Elementary eigenfunctions of B⁴⁺ beside an antiproton at E = −2

An electron in ℝ³ has H = −½Δ − 5/r_A + 1/r_B in atomic units, with A and B fixed R apart. In ξ = (r_A+r_B)/R and η = (r_B−r_A)/R, some eigenfunctions are an exponential times a polynomial. At which distances does that happen for axial angular momentum 0 and energy −2? Which levels are these, and what bounds follow at other R?

Bounds are rounded outwards (lower ones down, upper ones up). Slacks come from the printed bounds.

Put p = R and ψ = f(ξ)g(η). Then 2r_Ar_B(H + 2) acts on fg as X + Y, where
X = −(ξ²−1)∂² − 2ξ∂ + p²(ξ²−1) − 4pξ and Y = −(1−η²)∂² + 2η∂ + p²(1−η²) − 6pη,
the last coefficients being R times the charges' sum 4 and difference 6. A solution needs Xf = αf and Yg = −αg. With s = ξ − 1, X acts as follows on the powers of s that multiply e^(−ps):
1 → −2p − 2ps,
s → −2 + (2p − 2)s.
So it keeps polynomials of degree 1. In w = −η − 1, −Y has the same form, and keeps those of degree 2:
1 → −4p − 4pw,
w → −2 − 2w − 2pw²,
w² → −8w + (4p − 6)w².

The leading minors of α minus the first tridiagonal matrix are
α + 2p,
α² + 2α − 4p².
The leading minors of α minus the second tridiagonal matrix are
α + 4p,
α² + 4pα + 2α,
α³ + 8α² − 16p²α + 12α − 64p².
Eliminating α, the two determinants share a root, for p ≠ 0, exactly when 9p² − 10 = 0. That has one positive root. The zeros of f on ξ > 1 and of g on |η| < 1 then say which level it is, by Sturm's theorem, and it is named after its united-atom limit.

p ≈ 1.054, R₀ in [1.054, 1.0541], α ≈ −3.33: f ≈ (ξ+0.63)e^(−pξ) has no node and g ≈ (η+1.97)(η−0.71)e^(pη) has one node, so this is 2pσ.

By the virial theorem the product RE falls along a level as R grows. So (−2)R₀/R is a lower bound at every R < R₀, and an upper bound at every R > R₀. Here it is beside enclosures from long Laguerre and Legendre series with proved tails, the slack being its distance from their nearer end:
level | R | bound | enclosure | slack/(−E)
2pσ | 1 | E ≥ −2.109 | [−1.972, −1.971] | 6.9%
2pσ | 1.1 | E ≤ −1.916 | [−2.026, −2.025] | 5.4%